# A lower bound for every wave function made of electron pairs in fixed orbitals: 8 electrons in 6 orbitals of thionyl imide with its H–N–S–O dihedral at 180°

Thionyl imide (HNOS, SMILES N=S=O), with its H–N–S–O dihedral at 180°. Bond lengths in Å: N–S 1.52; S–O 1.44. We keep 8 electrons in 6 localized RHF/cc-pVDZ orbitals, and freeze the other 24. Filled in the mean field: 1 = σ(N–S), 2 = sp(S), 3 = π(S–O), 4 = π(N–S). Empty: 5 = π*(N–S–O), 6 = σ*(N–S). Only h_pp and the Coulomb and exchange integrals are kept, as no others matter below.

H = Σ h_pq E_pq + ½ Σ (pq|rs) (E_pq E_rs − δ_qr E_ps), where E_pq = a†_p↑ a_q↑ + a†_p↓ a_q↓. It is defined by these rounded integrals, in millihartree, with h_pq = h_qp and (pq|rs) = (qp|rs) = (rs|pq). Any others are zero.
h11 = −4145, h22 = −3371, h33 = −2875, h44 = −3193, h55 = −2880, h66 = −2894
(11|11) = 773, (11|22) = 383, (11|33) = 295, (11|44) = 534, (11|55) = 447, (11|66) = 596, (22|22) = 615, (22|33) = 309, (22|44) = 346, (22|55) = 381, (22|66) = 402, (33|33) = 621, (33|44) = 275, (33|55) = 376, (33|66) = 329, (44|44) = 481, (44|55) = 417, (44|66) = 459, (55|55) = 423, (55|66) = 427, (66|66) = 529
(12|12) = 14, (13|13) = 2, (14|14) = 62, (15|15) = 15, (16|16) = 131, (23|23) = 9, (24|24) = 28, (25|25) = 50, (26|26) = 41, (34|34) = 17, (35|35) = 91, (36|36) = 6, (45|45) = 118, (46|46) = 26, (56|56) = 26

Proved bounds are rounded outwards, the gaps between them come from the printed numbers, and a number after “at most” is rounded up. Means, estimates and other approximate numbers below are rounded one at a time, so a list of them can miss its exact total in the last digit, and one that shows as zero may just be small.

Let E be the lowest energy of 8 electrons among states in which each of these orbitals is either empty or doubly occupied (seniority zero). They include perfect pairing, the antisymmetrized geminal power and pair coupled cluster in these orbitals, so a lower bound on E limits the expectation value of H in any of those wave functions.

## Pairs as hard-core bosons

Let b_p = a_p↓ a_p↑ and N_p = b_p†b_p, which is 0 or 1. The b of different orbitals commute, and b_p b_p† = 1 − N_p. On these states
H = Σ_p (2 h_pp + (pp|pp)) N_p + Σ_{p<q} (4 (pp|qq) − 2 K_pq) N_p N_q + Σ_{p<q} K_pq (b_p†b_q + b_q†b_p),
with K_pq = (pq|pq). Count departures from the mean-field state Φ by x_i = 1 − N_i for its filled orbitals and x_a = N_a for its empty ones. Then the first two sums are
D = −16374 + 2825 x1 + 2077 x2 + 1669 x3 + 1499 x4 + 599 x5 + 1477 x6 + 1504 x1x2 + 1176 x1x3 + 2012 x1x4 − 1758 x1x5 − 2122 x1x6 + 1218 x2x3 + 1328 x2x4 − 1424 x2x5 − 1526 x2x6 + 1066 x3x4 − 1322 x3x5 − 1304 x3x6 − 1432 x4x5 − 1784 x4x6 + 1656 x5x6

## A trial state

Moving a pair from i to a raises D by some Δ. If that were the only excitation, it would have the amplitude −t, with t = K/(Δ/2 + √(Δ²/4 + K²)), and would lower the energy by K t. These are the main ones.

| i → a | K | Δ | t | K t |
| --- | --- | --- | --- | --- |
| 1 → 5 | 15 | 1666 | 0.009 | 0.1 |
| 1 → 6 | 131 | 2180 | 0.0599 | 7.8 |
| 2 → 5 | 50 | 1252 | 0.040 | 2.0 |
| 2 → 6 | 41 | 2028 | 0.020 | 0.8 |
| 3 → 5 | 91 | 946 | 0.0953 | 8.7 |
| 3 → 6 | 6 | 1842 | 0.003 | 0.0 |
| 4 → 5 | 118 | 666 | 0.172 | 20.3 |
| 4 → 6 | 26 | 1192 | 0.022 | 0.6 |

Tuning the amplitudes numerically for the lowest energy gives
ψ = exp(−0.06 b6†b1 − 0.03 b5†b2 − 0.02 b6†b2 − 0.09 b5†b3 − 0.17 b5†b4 − 0.01 b6†b4) Φ.
Summing exactly over its 13 configurations gives ⟨x⟩ ≈ (0.004, 0.001, 0.008, 0.028, 0.037, 0.004). D has the mean −16338.24 and the hops −74.07, both rounded up, so E ≤ −16412.3.

## A nearly linear bound on D

The squares will need a positive multiple of each x, so first get rid of most of D's products. They are large, but they are nearly those of the square of the total charge. With y_i = −x_i and y_a = x_a, the sum Σ y is zero, so we may subtract (Σ λ_p y_p)(Σ y). That takes λ_p + λ_q from the coefficient of each y_p y_q, and λ_p from that of x_p, as x² = x. If every y_p y_q had the same coefficient, taking each λ to be half of it would remove them all. In general we tune the λ numerically for the best final bound, together with the bounds on the products that remain. That tuning allows the square of any combination of the b, or of the b†, and not only the simpler squares in the next section. Tuning the λ, with general squares and nothing rounded, reaches a lower bound of about −16413.5 (computed, not proved). With
λ = (949, 555, 293, 773, 659, 1011),
D = −16374 + 1876 x1 + 1522 x2 + 1376 x3 + 726 x4 − 60 x5 + 466 x6 − 66 x1x3 + 290 x1x4 − 150 x1x5 − 162 x1x6 + 370 x2x3 − 210 x2x5 + 40 x2x6 − 370 x3x5 − 14 x5x6
Keep each positive product k_ia x_i x_a whose filled and empty orbitals are joined by a hop, and drop the other positive products. Bound each negative one by its own x, using x_p (1 − x_q) ≥ 0:
−66 x1x3 ≥ −66 x1, −150 x1x5 ≥ −150 x1, −162 x1x6 ≥ −162 x1, −210 x2x5 ≥ −210 x2, −370 x3x5 ≥ −370 x3, −14 x5x6 ≥ −14 x6
That leaves
D ≥ −16374 + 1498 x1 + 1312 x2 + 1006 x3 + 726 x4 − 60 x5 + 452 x6 + 40 x2x6

## Squares that vanish to first order

To first order in its amplitudes, a state like ψ is annihilated by B_i = b_i† + Σ_a t_ia b_a† and by B_a = b_a + Σ_i t_ia b_i. Subtract Σ z_p B_p†B_p from H. Subtract the square of b_i†b_a + t_ia too, with the weight k_ia, which uses up a kept product and costs k_ia t_ia². That removes the hop between i and a exactly if t_ia = K_ia/(z_i + z_a + k_ia). The squares of the B also contain z_p x_p + r_p (1 − x_p), where r_p = Σ_q z_q t_pq², which we round up, and the r are what lowers the bound. A hop c between two filled or two empty orbitals becomes a square when |c| (x_p + x_q) is added, so that is taken from the x too. The z should be as large as all this allows. Subtracting μ Σ y trades the filled orbitals' coefficients against the empty ones'. The numerically tuned value μ = −353 leaves room for
z = (1074, 914, 635, 288, 289, 788)
B1 = b1† + (15/1363) b5† + (131/1862) b6†
B2 = b2† + (50/1203) b5† + (41/1742) b6†
B3 = b3† + (91/924) b5† + (6/1423) b6†
B4 = b4† + (118/577) b5† + (26/1076) b6†
B5 = b5 + (15/1363) b1 + (50/1203) b2 + (91/924) b3 + (118/577) b4
B6 = b6 + (131/1862) b1 + (41/1742) b2 + (6/1423) b3 + (26/1076) b4

The squares' cross terms also change the hops between two filled or two empty orbitals, to c = K_pq − Σ_s z_s t_ps t_qs. The table below adds up their unrounded sizes for each orbital, and rounds up. The c are about
12.6 for 1–2, 1.5 for 1–3, 60.0 for 1–4, 7.7 for 2–3, 25.1 for 2–4, 11.1 for 3–4, 22.6 for 5–6

| orbital | coefficient of x, with μ | z | r | sizes of its leftover hops | what is left |
| --- | --- | --- | --- | --- | --- |
| 1 | 1145 | 1074 | 3.94 | 74.1 | 0.84 |
| 2 | 959 | 914 | 0.94 | 45.4 | 0.54 |
| 3 | 653 | 635 | 2.82 | 20.3 | 0.52 |
| 4 | 373 | 288 | 12.55 | 96.3 | 1.25 |
| 5 | 293 | 289 | 19.92 | 22.6 | 1.32 |
| 6 | 805 | 788 | 6.01 | 22.6 | 0.41 |

No leftover is negative. The terms k t² add up to at most 0.03. Hence E ≥ −16374 − 3.94 − 0.94 − 2.82 − 12.55 − 19.92 − 6.01 − 0.03 = −16420.21.

The lower bound is at most 8.0 below the upper bound. Evaluating each nonnegative part in ψ shows where that slack lies.

| part | slack |
| --- | --- |
| the squares for the filled orbitals | 0.8 |
| the squares for the empty orbitals | 1.1 |
| the squares for the leftover hops | 4.9 |
| the squares of the b_i†b_a + t | 0.0 |
| the products that were dropped or bounded | 0.9 |
| the leftover terms in x, and rounding | 0.1 |
| rounding of the total and of the rows above | 0.2 |

## Putting the other hops to work

A hop K between two filled or two empty orbitals was paid for by the plain square of b_p + b_q or its adjoint, which doesn't vanish on ψ. Use the square of B_p + B_q instead. It pays for part of the main hops as well, and should win back up to about K Σ_s (t_ps + t_qs)².

| hop | K | estimated gain |
| --- | --- | --- |
| 1–2 | 14 | 0.2 |
| 1–3 | 2 | 0.0 |
| 1–4 | 62 | 3.4 |
| 2–3 | 9 | 0.2 |
| 2–4 | 28 | 1.8 |
| 3–4 | 17 | 1.6 |
| 5–6 | 26 | 1.9 |

Do this for 1–4, 2–3, 2–4, 3–4 and 5–6, and skip any hop whose estimate is under 5% of the largest. So subtract Σ Z_pq B_p†B_q, where the matrix Z has z on its diagonal and these K off it, and is positive definite. The amplitudes must now solve Σ_j Z_ij t_ja + Σ_b t_ib Z_ba + k_ia t_ia = K_ia, and r_p = Σ t_pq Z_qs t_sp. With μ = −143, take
z = (1341, 1154, 859, 582, 104, 598)
B1 = b1† + 0.002 b5† + 0.0671 b6†
B2 = b2† + 0.0349 b5† + 0.0221 b6†
B3 = b3† + 0.0912 b5† + 0.0022 b6†
B4 = b4† + 0.1676 b5† + 0.0143 b6†
B5 = b5 + 0.002 b1 + 0.0349 b2 + 0.0912 b3 + 0.1676 b4
B6 = b6 + 0.0671 b1 + 0.0221 b2 + 0.0022 b3 + 0.0143 b4

The squares' cross terms also change the hops between two filled or two empty orbitals, to c = K_pq − Z_pq − Σ t_ps Z_su t_uq. The table below adds up their unrounded sizes for each orbital, and rounds up. The c are about
13.0 for 1–2, 1.7 for 1–3, −0.9 for 1–4, −0.4 for 2–3, −0.9 for 2–4, −1.7 for 3–4, −3.5 for 5–6

| orbital | coefficient of x, with μ | z | r | sizes of its leftover hops | what is left |
| --- | --- | --- | --- | --- | --- |
| 1 | 1355 | 1341 | 2.7 | 15.7 | 1 |
| 2 | 1169 | 1154 | 0.46 | 14.4 | 1.06 |
| 3 | 863 | 859 | 0.88 | 3.8 | 1.08 |
| 4 | 583 | 582 | 3.17 | 3.5 | 0.67 |
| 5 | 83 | 104 | 25.85 | 3.6 | 1.25 |
| 6 | 595 | 598 | 6.87 | 3.6 | 0.27 |

No leftover is negative. Rounding the amplitudes leaves hops between filled and empty orbitals whose sizes add up to at most 0.27. The terms k t² add up to at most 0.02. Hence E ≥ −16374 − 2.7 − 0.46 − 0.88 − 3.17 − 25.85 − 6.87 − 0.27 − 0.02 = −16414.22.

The lower bound is at most 2.0 below the upper bound. Evaluating each nonnegative part in ψ shows where that slack lies.

| part | slack |
| --- | --- |
| the squares for the filled orbitals | 0.1 |
| the squares for the empty orbitals | 0.2 |
| the squares for the leftover hops | 0.3 |
| the squares of the b_i†b_a + t | 0.0 |
| the products that were dropped or bounded | 0.9 |
| the leftover terms in x, and rounding | 0.4 |
| rounding of the total and of the rows above | 0.1 |

## Testing a natural-orbital functional

Piris's functional PNOF7 prescribes the means of x_p x_q and b_p†b_q directly, without a wave function. Pair the orbitals as 1–6 and 4–5, and let φ_p = √(⟨x_p⟩(1 − ⟨x_p⟩)). The two orbitals of a pair are excited together, with ⟨b_i†b_a⟩ = −φ_i. Orbitals of different pairs are excited independently, and yet have ⟨b_p†b_q⟩ = −φ_p φ_q. With ⟨x⟩ = 0.005 and 0.033 for the pairs, which is near its minimum, and 0 for any other orbital, its energy is about −16405.0. That is above the proved bound, so this test doesn't rule these means out.

## Result

So, rounding outwards, −16414.3 ≤ E ≤ −16412.3 is proved for this Hamiltonian. The window is 2.0 millihartree wide, against the 38.3 by which the upper bound lies below the mean-field determinant. Diagonalizing in floating point gives E ≈ −16412.4, which isn't part of the proof.

# The same method for 8 electrons in 6 orbitals of thionyl imide with its H–N–S–O dihedral at 100°

Thionyl imide (HNOS, SMILES N=S=O), turned about its N–S bond so that the dihedral H–N–S–O is 100° (from 180°). Bond lengths in Å: N–S 1.52; S–O 1.44. We keep 8 electrons in 6 localized RHF/cc-pVDZ orbitals, and freeze the other 24. Filled in the mean field: 1 = σ(N–S), 2 = sp(S), 3 = π(S–O), 4 = sp(N) − sp(S). Empty: 5 = π*(N–S–O), 6 = σ*(N–S). Only h_pp and the Coulomb and exchange integrals are kept, as no others matter below.

H = Σ h_pq E_pq + ½ Σ (pq|rs) (E_pq E_rs − δ_qr E_ps), where E_pq = a†_p↑ a_q↑ + a†_p↓ a_q↓. It is defined by these rounded integrals, in millihartree, with h_pq = h_qp and (pq|rs) = (qp|rs) = (rs|pq). Any others are zero.
h11 = −4145, h22 = −3322, h33 = −2879, h44 = −3181, h55 = −2853, h66 = −2874
(11|11) = 747, (11|22) = 373, (11|33) = 294, (11|44) = 540, (11|55) = 410, (11|66) = 586, (22|22) = 616, (22|33) = 336, (22|44) = 296, (22|55) = 401, (22|66) = 390, (33|33) = 569, (33|44) = 258, (33|55) = 423, (33|66) = 331, (44|44) = 564, (44|55) = 364, (44|66) = 474, (55|55) = 428, (55|66) = 402, (66|66) = 537
(12|12) = 13, (13|13) = 4, (14|14) = 76, (15|15) = 26, (16|16) = 111, (23|23) = 20, (24|24) = 10, (25|25) = 57, (26|26) = 37, (34|34) = 10, (35|35) = 115, (36|36) = 9, (45|45) = 61, (46|46) = 56, (56|56) = 23

Let E be the lowest energy of 8 electrons among states in which each of these orbitals is either empty or doubly occupied (seniority zero).

## Pairs as hard-core bosons

On these states
H = Σ_p (2 h_pp + (pp|pp)) N_p + Σ_{p<q} (4 (pp|qq) − 2 K_pq) N_p N_q + Σ_{p<q} K_pq (b_p†b_q + b_q†b_p),
with K_pq = (pq|pq). Count departures from the mean-field state Φ by x_i = 1 − N_i for its filled orbitals and x_a = N_a for its empty ones. Then the first two sums are
D = −16436 + 2901 x1 + 2094 x2 + 1705 x3 + 1614 x4 + 596 x5 + 1487 x6 + 1466 x1x2 + 1168 x1x3 + 2008 x1x4 − 1588 x1x5 − 2122 x1x6 + 1304 x2x3 + 1164 x2x4 − 1490 x2x5 − 1486 x2x6 + 1012 x3x4 − 1462 x3x5 − 1306 x3x6 − 1334 x4x5 − 1784 x4x6 + 1562 x5x6

## A trial state

| i → a | K | Δ | t | K t |
| --- | --- | --- | --- | --- |
| 1 → 5 | 26 | 1909 | 0.014 | 0.4 |
| 1 → 6 | 111 | 2266 | 0.049 | 5.4 |
| 2 → 5 | 57 | 1200 | 0.047 | 2.7 |
| 2 → 6 | 37 | 2095 | 0.018 | 0.7 |
| 3 → 5 | 115 | 839 | 0.135 | 15.5 |
| 3 → 6 | 9 | 1886 | 0.005 | 0.0 |
| 4 → 5 | 61 | 876 | 0.069 | 4.2 |
| 4 → 6 | 56 | 1317 | 0.042 | 2.4 |

Tuning the amplitudes numerically for the lowest energy gives
ψ = exp(−0.01 b5†b1 − 0.05 b6†b1 − 0.04 b5†b2 − 0.02 b6†b2 − 0.13 b5†b3 − 0.06 b5†b4 − 0.04 b6†b4) Φ.
Summing exactly over its 14 configurations gives ⟨x⟩ ≈ (0.003, 0.002, 0.017, 0.005, 0.022, 0.004). D has the mean −16408.4 and the hops −57.3, both rounded up, so E ≤ −16465.7.

## A nearly linear bound on D

With y_i = −x_i and y_a = x_a, the sum Σ y is zero, so we may subtract (Σ λ_p y_p)(Σ y). Tuning the λ, with general squares and nothing rounded, reaches a lower bound of about −16466.9 (computed, not proved). With
λ = (985, 433, 253, 731, 603, 1053),
D = −16436 + 1916 x1 + 1661 x2 + 1452 x3 + 883 x4 − 7 x5 + 434 x6 + 48 x1x2 − 70 x1x3 + 292 x1x4 − 84 x1x6 + 618 x2x3 − 454 x2x5 + 28 x3x4 − 606 x3x5 − 94 x5x6
Drop the positive products. Bound each negative one by its own x, using x_p (1 − x_q) ≥ 0:
−70 x1x3 ≥ −70 x1, −84 x1x6 ≥ −84 x1, −454 x2x5 ≥ −454 x2, −606 x3x5 ≥ −606 x3, −94 x5x6 ≥ −94 x6
That leaves
D ≥ −16436 + 1762 x1 + 1207 x2 + 846 x3 + 883 x4 − 7 x5 + 340 x6

## Squares that vanish to first order

Subtract Σ z_p B_p†B_p from H. That removes the hop between i and a exactly if t_ia = K_ia/(z_i + z_a). The numerically tuned value μ = −407 leaves room for
z = (1269, 764, 421, 393, 393, 733)
B1 = b1† + (26/1662) b5† + (111/2002) b6†
B2 = b2† + (57/1157) b5† + (37/1497) b6†
B3 = b3† + (115/814) b5† + (9/1154) b6†
B4 = b4† + (61/786) b5† + (56/1126) b6†
B5 = b5 + (26/1662) b1 + (57/1157) b2 + (115/814) b3 + (61/786) b4
B6 = b6 + (111/2002) b1 + (37/1497) b2 + (9/1154) b3 + (56/1126) b4

The squares' cross terms also change the hops between two filled or two empty orbitals, to c = K_pq − Σ_s z_s t_ps t_qs. The table below adds up their unrounded sizes for each orbital, and rounds up. The c are about
11.7 for 1–2, 2.8 for 1–3, 73.5 for 1–4, 17.1 for 2–3, 7.6 for 2–4, 5.4 for 3–4, 19.0 for 5–6

| orbital | coefficient of x, with μ | z | r | sizes of its leftover hops | what is left |
| --- | --- | --- | --- | --- | --- |
| 1 | 1355 | 1269 | 2.35 | 88.1 | 0.25 |
| 2 | 800 | 764 | 1.41 | 36.5 | 0.91 |
| 3 | 439 | 421 | 7.89 | 25.4 | 0.49 |
| 4 | 476 | 393 | 4.19 | 86.6 | 0.59 |
| 5 | 400 | 393 | 12.94 | 19 | 0.94 |
| 6 | 747 | 733 | 5.37 | 19 | 0.37 |

No leftover is negative. Hence E ≥ −16436 − 2.35 − 1.41 − 7.89 − 4.19 − 12.94 − 5.37 = −16470.15.

The lower bound is at most 4.5 below the upper bound.

| part | slack |
| --- | --- |
| the squares for the filled orbitals | 0.4 |
| the squares for the empty orbitals | 0.6 |
| the squares for the leftover hops | 2.5 |
| the products that were dropped or bounded | 0.8 |
| the leftover terms in x, and rounding | 0.1 |
| rounding of the total and of the rows above | 0.1 |

## Putting the other hops to work

A hop K between two filled or two empty orbitals was paid for by the plain square of b_p + b_q or its adjoint, which doesn't vanish on ψ. Use the square of B_p + B_q instead.

| hop | K | estimated gain |
| --- | --- | --- |
| 1–2 | 13 | 0.1 |
| 1–3 | 4 | 0.1 |
| 1–4 | 76 | 1.5 |
| 2–3 | 20 | 0.7 |
| 2–4 | 10 | 0.2 |
| 3–4 | 10 | 0.5 |
| 5–6 | 23 | 1.1 |

Do this for 1–2, 1–3, 1–4, 2–3, 2–4, 3–4 and 5–6. So subtract Σ Z_pq B_p†B_q, where the matrix Z has z on its diagonal and these K off it, and is positive definite. The amplitudes must now solve Σ_j Z_ij t_ja + Σ_b t_ib Z_ba = K_ia, and r_p = Σ t_pq Z_qs t_sp. With μ = −424, take
z = (1335, 778, 421, 453, 424, 765)
B1 = b1† + 0.0107 b5† + 0.0511 b6†
B2 = b2† + 0.0441 b5† + 0.0226 b6†
B3 = b3† + 0.1341 b5† + 0.0041 b6†
B4 = b4† + 0.0655 b5† + 0.0413 b6†
B5 = b5 + 0.0107 b1 + 0.0441 b2 + 0.1341 b3 + 0.0655 b4
B6 = b6 + 0.0511 b1 + 0.0226 b2 + 0.0041 b3 + 0.0413 b4

The squares' cross terms also change the hops between two filled or two empty orbitals, to c = K_pq − Z_pq − Σ t_ps Z_su t_uq. The table below adds up their unrounded sizes for each orbital, and rounds up. The c are about
−1.1 for 1–2, −0.9 for 1–3, −2.0 for 1–4, −2.7 for 2–3, −2.0 for 2–4, −4.0 for 3–4, −3.5 for 5–6

| orbital | coefficient of x, with μ | z | r | sizes of its leftover hops | what is left |
| --- | --- | --- | --- | --- | --- |
| 1 | 1338 | 1335 | 2.08 | 4.1 | 0.98 |
| 2 | 783 | 778 | 1.27 | 5.9 | 0.37 |
| 3 | 422 | 421 | 7.67 | 7.6 | 1.07 |
| 4 | 459 | 453 | 3.25 | 8.1 | 1.15 |
| 5 | 417 | 424 | 11.79 | 3.5 | 1.29 |
| 6 | 764 | 765 | 5.05 | 3.5 | 0.55 |

No leftover is negative. Rounding the amplitudes leaves hops between filled and empty orbitals whose sizes add up to at most 0.22. Hence E ≥ −16436 − 2.08 − 1.27 − 7.67 − 3.25 − 11.79 − 5.05 − 0.22 = −16467.33.

The lower bound is at most 1.7 below the upper bound.

| part | slack |
| --- | --- |
| the squares for the filled orbitals | 0.1 |
| the squares for the empty orbitals | 0.2 |
| the squares for the leftover hops | 0.1 |
| the products that were dropped or bounded | 0.8 |
| the leftover terms in x, and rounding | 0.3 |
| rounding of the total and of the rows above | 0.2 |

## Result

So, rounding outwards, −16467.4 ≤ E ≤ −16465.7 is proved for this Hamiltonian. The window is 1.7 millihartree wide, against the 29.7 by which the upper bound lies below the mean-field determinant. Diagonalizing in floating point gives E ≈ −16465.9, which isn't part of the proof.

# The same method for 8 electrons in 6 orbitals of thionyl imide with its H–N–S–O dihedral at 95°

Thionyl imide (HNOS, SMILES N=S=O), turned about its N–S bond so that the dihedral H–N–S–O is 95° (from 180°). Bond lengths in Å: N–S 1.52; S–O 1.44. We keep 8 electrons in 6 localized RHF/cc-pVDZ orbitals, and freeze the other 24. Filled in the mean field: 1 = σ(N–S), 2 = sp(S), 3 = π(S–O), 4 = sp(N). Empty: 5 = π*(N–S–O), 6 = σ*(N–S). Only h_pp and the Coulomb and exchange integrals are kept, as no others matter below.

H = Σ h_pq E_pq + ½ Σ (pq|rs) (E_pq E_rs − δ_qr E_ps), where E_pq = a†_p↑ a_q↑ + a†_p↓ a_q↓. It is defined by these rounded integrals, in millihartree, with h_pq = h_qp and (pq|rs) = (qp|rs) = (rs|pq). Any others are zero.
h11 = −4033, h22 = −3298, h33 = −2883, h44 = −3287, h55 = −2852, h66 = −2865
(11|11) = 745, (11|22) = 384, (11|33) = 311, (11|44) = 491, (11|55) = 405, (11|66) = 593, (22|22) = 616, (22|33) = 337, (22|44) = 272, (22|55) = 402, (22|66) = 389, (33|33) = 567, (33|44) = 244, (33|55) = 426, (33|66) = 331, (44|44) = 651, (44|55) = 362, (44|66) = 464, (55|55) = 429, (55|66) = 400, (66|66) = 537
(12|12) = 15, (13|13) = 5, (14|14) = 33, (15|15) = 12, (16|16) = 134, (23|23) = 20, (24|24) = 7, (25|25) = 57, (26|26) = 37, (34|34) = 10, (35|35) = 117, (36|36) = 10, (45|45) = 72, (46|46) = 36, (56|56) = 23

Let E be the lowest energy of 8 electrons among states in which each of these orbitals is either empty or doubly occupied (seniority zero).

## Pairs as hard-core bosons

On these states
H = Σ_p (2 h_pp + (pp|pp)) N_p + Σ_{p<q} (4 (pp|qq) − 2 K_pq) N_p N_q + Σ_{p<q} K_pq (b_p†b_q + b_q†b_p),
with K_pq = (pq|pq). Count departures from the mean-field state Φ by x_i = 1 − N_i for its filled orbitals and x_a = N_a for its empty ones. Then the first two sums are
D = −16447 + 2683 x1 + 2092 x2 + 1701 x3 + 1995 x4 + 589 x5 + 1481 x6 + 1506 x1x2 + 1234 x1x3 + 1898 x1x4 − 1596 x1x5 − 2104 x1x6 + 1308 x2x3 + 1074 x2x4 − 1494 x2x5 − 1482 x2x6 + 956 x3x4 − 1470 x3x5 − 1304 x3x6 − 1304 x4x5 − 1784 x4x6 + 1554 x5x6

## A trial state

| i → a | K | Δ | t | K t |
| --- | --- | --- | --- | --- |
| 1 → 5 | 12 | 1676 | 0.007 | 0.1 |
| 1 → 6 | 134 | 2060 | 0.065 | 8.7 |
| 2 → 5 | 57 | 1187 | 0.048 | 2.7 |
| 2 → 6 | 37 | 2091 | 0.018 | 0.7 |
| 3 → 5 | 117 | 820 | 0.140 | 16.4 |
| 3 → 6 | 10 | 1878 | 0.005 | 0.1 |
| 4 → 5 | 72 | 1280 | 0.056 | 4.0 |
| 4 → 6 | 36 | 1692 | 0.021 | 0.8 |

Tuning the amplitudes numerically for the lowest energy gives
ψ = exp(−0.06 b6†b1 − 0.04 b5†b2 − 0.02 b6†b2 − 0.14 b5†b3 − 0.05 b5†b4 − 0.02 b6†b4) Φ.
Summing exactly over its 13 configurations gives ⟨x⟩ ≈ (0.004, 0.002, 0.019, 0.003, 0.023, 0.004). D has the mean −16417.4 and the hops −61.8, both rounded up, so E ≤ −16479.2.

## A nearly linear bound on D

With y_i = −x_i and y_a = x_a, the sum Σ y is zero, so we may subtract (Σ λ_p y_p)(Σ y). Tuning the λ, with general squares and nothing rounded, reaches a lower bound of about −16480.4 (computed, not proved). With
λ = (1026, 386, 208, 688, 570, 1096),
D = −16447 + 1657 x1 + 1706 x2 + 1493 x3 + 1307 x4 + 19 x5 + 385 x6 + 94 x1x2 + 184 x1x4 + 18 x1x6 + 714 x2x3 − 538 x2x5 + 60 x3x4 − 692 x3x5 − 46 x4x5 − 112 x5x6
Keep each positive product k_ia x_i x_a whose filled and empty orbitals are joined by a hop, and drop the other positive products. Bound each negative one by its own x, using x_p (1 − x_q) ≥ 0:
−538 x2x5 ≥ −538 x2, −692 x3x5 ≥ −692 x3, −46 x4x5 ≥ −46 x4, −112 x5x6 ≥ −112 x6
That leaves
D ≥ −16447 + 1657 x1 + 1168 x2 + 801 x3 + 1261 x4 + 19 x5 + 273 x6 + 18 x1x6

## Squares that vanish to first order

Subtract Σ z_p B_p†B_p from H. Subtract the square of b_i†b_a + t_ia too, with the weight k_ia, which uses up a kept product and costs k_ia t_ia². That removes the hop between i and a exactly if t_ia = K_ia/(z_i + z_a + k_ia). The numerically tuned value μ = −385 leaves room for
z = (1225, 748, 396, 833, 397, 645)
B1 = b1† + (12/1622) b5† + (134/1888) b6†
B2 = b2† + (57/1145) b5† + (37/1393) b6†
B3 = b3† + (117/793) b5† + (10/1041) b6†
B4 = b4† + (72/1230) b5† + (36/1478) b6†
B5 = b5 + (12/1622) b1 + (57/1145) b2 + (117/793) b3 + (72/1230) b4
B6 = b6 + (134/1888) b1 + (37/1393) b2 + (10/1041) b3 + (36/1478) b4

The squares' cross terms also change the hops between two filled or two empty orbitals, to c = K_pq − Σ_s z_s t_ps t_qs. The table below adds up their unrounded sizes for each orbital, and rounds up. The c are about
13.6 for 1–2, 4.1 for 1–3, 31.7 for 1–4, 16.9 for 2–3, 5.4 for 2–4, 6.4 for 3–4, 19.6 for 5–6

| orbital | coefficient of x, with μ | z | r | sizes of its leftover hops | what is left |
| --- | --- | --- | --- | --- | --- |
| 1 | 1272 | 1225 | 3.28 | 49.5 | 0.78 |
| 2 | 783 | 748 | 1.44 | 36 | 0.44 |
| 3 | 416 | 396 | 8.71 | 27.5 | 1.21 |
| 4 | 876 | 833 | 1.75 | 43.6 | 1.15 |
| 5 | 404 | 397 | 13.4 | 19.7 | 0.7 |
| 6 | 658 | 645 | 7.23 | 19.7 | 0.53 |

No leftover is negative. The terms k t² add up to at most 0.1. Hence E ≥ −16447 − 3.28 − 1.44 − 8.71 − 1.75 − 13.4 − 7.23 − 0.1 = −16482.91.

The lower bound is at most 3.8 below the upper bound.

| part | slack |
| --- | --- |
| the squares for the filled orbitals | 0.5 |
| the squares for the empty orbitals | 0.5 |
| the squares for the leftover hops | 1.9 |
| the squares of the b_i†b_a + t | 0.0 |
| the products that were dropped or bounded | 0.7 |
| the leftover terms in x, and rounding | 0.1 |
| rounding of the total and of the rows above | 0.1 |

## Putting the other hops to work

A hop K between two filled or two empty orbitals was paid for by the plain square of b_p + b_q or its adjoint, which doesn't vanish on ψ. Use the square of B_p + B_q instead.

| hop | K | estimated gain |
| --- | --- | --- |
| 1–2 | 15 | 0.2 |
| 1–3 | 5 | 0.2 |
| 1–4 | 33 | 0.4 |
| 2–3 | 20 | 0.8 |
| 2–4 | 7 | 0.1 |
| 3–4 | 10 | 0.4 |
| 5–6 | 23 | 1.0 |

Do this for 1–2, 1–3, 1–4, 2–3, 2–4, 3–4 and 5–6. So subtract Σ Z_pq B_p†B_q, where the matrix Z has z on its diagonal and these K off it, and is positive definite. The amplitudes must now solve Σ_j Z_ij t_ja + Σ_b t_ib Z_ba + k_ia t_ia = K_ia, and r_p = Σ t_pq Z_qs t_sp. With μ = −389, take
z = (1267, 774, 413, 867, 417, 665)
B1 = b1† + 0.0043 b5† + 0.0681 b6†
B2 = b2† + 0.0447 b5† + 0.0241 b6†
B3 = b3† + 0.1391 b5† + 0.0054 b6†
B4 = b4† + 0.0543 b5† + 0.0211 b6†
B5 = b5 + 0.0043 b1 + 0.0447 b2 + 0.1391 b3 + 0.0543 b4
B6 = b6 + 0.0681 b1 + 0.0241 b2 + 0.0054 b3 + 0.0211 b4

The squares' cross terms also change the hops between two filled or two empty orbitals, to c = K_pq − Z_pq − Σ t_ps Z_su t_uq. The table below adds up their unrounded sizes for each orbital, and rounds up. The c are about
−1.2 for 1–2, −0.7 for 1–3, −1.1 for 1–4, −2.8 for 2–3, −1.4 for 2–4, −3.3 for 3–4, −2.8 for 5–6

| orbital | coefficient of x, with μ | z | r | sizes of its leftover hops | what is left |
| --- | --- | --- | --- | --- | --- |
| 1 | 1268 | 1267 | 3.11 | 3.1 | 1.01 |
| 2 | 779 | 774 | 1.27 | 5.5 | 0.77 |
| 3 | 412 | 413 | 8.13 | 6.8 | 0.33 |
| 4 | 872 | 867 | 1.58 | 5.9 | 0.68 |
| 5 | 408 | 417 | 12.58 | 2.9 | 0.68 |
| 6 | 662 | 665 | 6.89 | 2.9 | 0.99 |

No leftover is negative. Rounding the amplitudes leaves hops between filled and empty orbitals whose sizes add up to at most 0.28. The terms k t² add up to at most 0.09. Hence E ≥ −16447 − 3.11 − 1.27 − 8.13 − 1.58 − 12.58 − 6.89 − 0.28 − 0.09 = −16480.93.

The lower bound is at most 1.8 below the upper bound.

| part | slack |
| --- | --- |
| the squares for the filled orbitals | 0.2 |
| the squares for the empty orbitals | 0.3 |
| the squares for the leftover hops | 0.1 |
| the squares of the b_i†b_a + t | 0.0 |
| the products that were dropped or bounded | 0.7 |
| the leftover terms in x, and rounding | 0.4 |
| rounding of the total and of the rows above | 0.1 |

## Testing a natural-orbital functional

Piris's functional PNOF7 prescribes the means of x_p x_q and b_p†b_q directly, without a wave function. Pair the orbitals as 1–6 and 3–5, and let φ_p = √(⟨x_p⟩(1 − ⟨x_p⟩)). With ⟨x⟩ = 0.005 and 0.02 for the pairs, which is near its minimum, and 0 for any other orbital, its energy is about −16473.0. That is above the proved bound, so this test doesn't rule these means out.

## Result

So, rounding outwards, −16481.0 ≤ E ≤ −16479.2 is proved for this Hamiltonian. The window is 1.8 millihartree wide, against the 32.2 by which the upper bound lies below the mean-field determinant. Diagonalizing in floating point gives E ≈ −16479.4, which isn't part of the proof.